A one-dimensional cluster A₂BC with contact forces

The real line holds two bosons A of mass 3, one particle B of mass 1 and one particle C of mass 5. H = Σpᵢ²/2mᵢ + Σgᵢⱼδ(xᵢ − xⱼ) over six pairs (ħ = 1), where g(AA) = 1, g(AB) = −2, g(AC) = −1 and g(BC) = −2. Is A₂BC stable, and where is the bottom E of its spectrum?

Decimal bounds, including those on the margin of stability, are rounded outwards (lower ones down, upper ones up). Percentages come from the printed bounds.

A pair of reduced mass μ has the cusp exp(−κ|x|), with κ = −μg: κ(AA) = −1 × 3/2 = −3/2, κ(AB) = 2 × 3/4 = 3/2, κ(AC) = 1 × 15/8 = 15/8 and κ(BC) = 2 × 5/6 = 5/3. So AB is bound at −½ × 3/2 × 2 = −3/2, AC is bound at −½ × 15/8 × 1 = −15/16 and BC is bound at −½ × 5/3 × 2 = −5/3.

Hall–Post: the internal kinetic energy is the sum of the pairs' relative ones with weights (mᵢ + mⱼ)/12, and each weight divides that pair's energy. Dropping the AA repulsion leaves E ≥ −2 × (3/2)/(1/3) − 2 × (15/16)/(2/3) − (5/3)/(1/2) = −727/48 ≥ −15.1459.

Barta: E is at least the least Hψ/ψ of any positive ψ. The product ψ of the six cusps cancels every δ, and decays in each gap at the rate a = Σκ of the pairs spanning it. With vᵢ = −∂ᵢ ln ψ/mᵢ, the six orderings up to reflection have
ordering | a | v | Hψ/ψ = −Σ½mv² | probability, rounded to sum to 1
AABC | 15/8, 27/4, 65/12 | −5/8, −13/8, 4/3, 13/12 | −75/128 − 507/128 − 8/9 − 845/288 = −1607/192 | 0.0797
AACB | 15/8, 27/4, 14/3 | −5/8, −13/8, 5/12, 14/3 | −75/128 − 507/128 − 125/288 − 98/9 = −3047/192 | 0.0925
ABAC | 15/8, 85/24, 65/12 | −5/8, −5/3, −5/8, 13/12 | −75/128 − 25/18 − 75/128 − 845/288 = −1055/192 | 0.1518
ABCA | 15/8, 85/24, 15/8 | −5/8, −5/3, 1/3, 5/8 | −75/128 − 25/18 − 5/18 − 75/128 = −545/192 | 0.4387
ACAB | 15/8, 85/24, 14/3 | −5/8, −1/3, −3/8, 14/3 | −75/128 − 5/18 − 27/128 − 98/9 = −2297/192 | 0.1763
BAAC | 14/3, 85/24, 65/12 | −14/3, 3/8, −5/8, 13/12 | −98/9 − 27/128 − 75/128 − 845/288 = −2807/192 | 0.0610
The least value, in AACB, proves E ≥ −3047/192 ≥ −15.8698. The probabilities go as 1/Πa, and averaging with their unrounded values gives E ≤ −7.2150.

The v need not be a gradient. Squaring ∂ᵢ + mᵢvᵢ proves E ≥ −max Σ½mv² whenever the separation speeds of two neighbours, before and after their exchange, add up to at least −2g: −2 for AA, 4 for AB, 2 for AC and 4 for BC. The optimum rounds to this, with v reversed and negated in mirror images.
ordering | v | Σ½mv²
AABC | −0.66, −1.66, 0.54, 1.29 | 9.09285
AACB | −0.31, −1.31, 0.27, 3.52 | 9.09575
ABAC | −1.6, −1.68, 0.12, 1.23 | 9.05505
ABCA | −1.72, −1.5, 0.5, 1.39 | 9.08575
ACAB | −0.91, −0.3, 0.12, 3.9 | 9.09375
BAAC | −3.65, 0.43, −0.57, 0.82 | 9.10695
In ACAB, for instance, AC has 0.61 + 1.39 = 2 with CAAB, CA has 0.42 + 1.58 = 2 with AACB and AB has 3.78 + 0.22 = 4 with ACBA. Hence E ≥ −9.10695.

For an upper bound, let the rate in a gap depend freely on the two groups that it separates: a = 3.2 for A–ABC, 4 for B–A₂C, 5.7 for C–A₂B, 6.7 for A₂–BC and 4.7 for AB–AC.
ordering | probability, rounded to sum to 1 | v | Σ½mv² | contacts Σga
AABC | 0.1046 | −16/15, −7/6, 1, 1.14 | 7.497 | 3.2 − 13.4 − 11.4 = −21.6
AACB | 0.1490 | −16/15, −7/6, 0.54, 4 | 12.48 | 3.2 − 6.7 − 8 = −11.5
ABAC | 0.1491 | −16/15, −1.5, −1/3, 1.14 | 6.247 | −6.4 − 9.4 − 5.7 = −21.5
ABCA | 0.2656 | −16/15, −1.5, 0.3, 16/15 | 4.763 | −6.4 − 9.4 − 3.2 = −19
ACAB | 0.2124 | −16/15, −0.3, 7/30, 4 | 10.01 | −3.2 − 4.7 − 8 = −15.9
BAAC | 0.1193 | −4, −7/30, −1/3, 1.14 | 11.50 | −8 + 4.7 − 5.7 = −9
The unrounded entries give E ≤ −8.3368, and sums of 3, 8 and 24 such functions, with identical particles told apart and then symmetrized, give −8.4607, −8.5243 and −8.5433 (1.4 s).

Against E ≤ −8.5433, relative gaps are 77% for Hall–Post, 86% for Barta and 6.4% for the unrounded v, whose bound is −9.0901 (20 ms). Dropping the AA repulsion lowers that to −10.354. Uncertified, the optimum's multipliers (and the trial state) give probability 0.176 (0.233) to ABCA, 0.233 (0.223) to ACAB and 0.203 (0.167) to AACB, the trial state's three likeliest orderings, while ⟨δ⟩ is 0.78 (1.23) for AA, 2.26 (2.08) for AB, 2.36 (2.50) for AC and 2.60 (2.48) for BC.

The same bound on the fragments gives thresholds of at least −5.6760 for A + ABC, at least −3.2750 for C + A₂B, −39/16 for AB + AC, −5/3 for A₂ + BC and at least −1.5429 for B + A₂C. So A₂BC is stable, by at least 2.8673, or about 34% of |E|.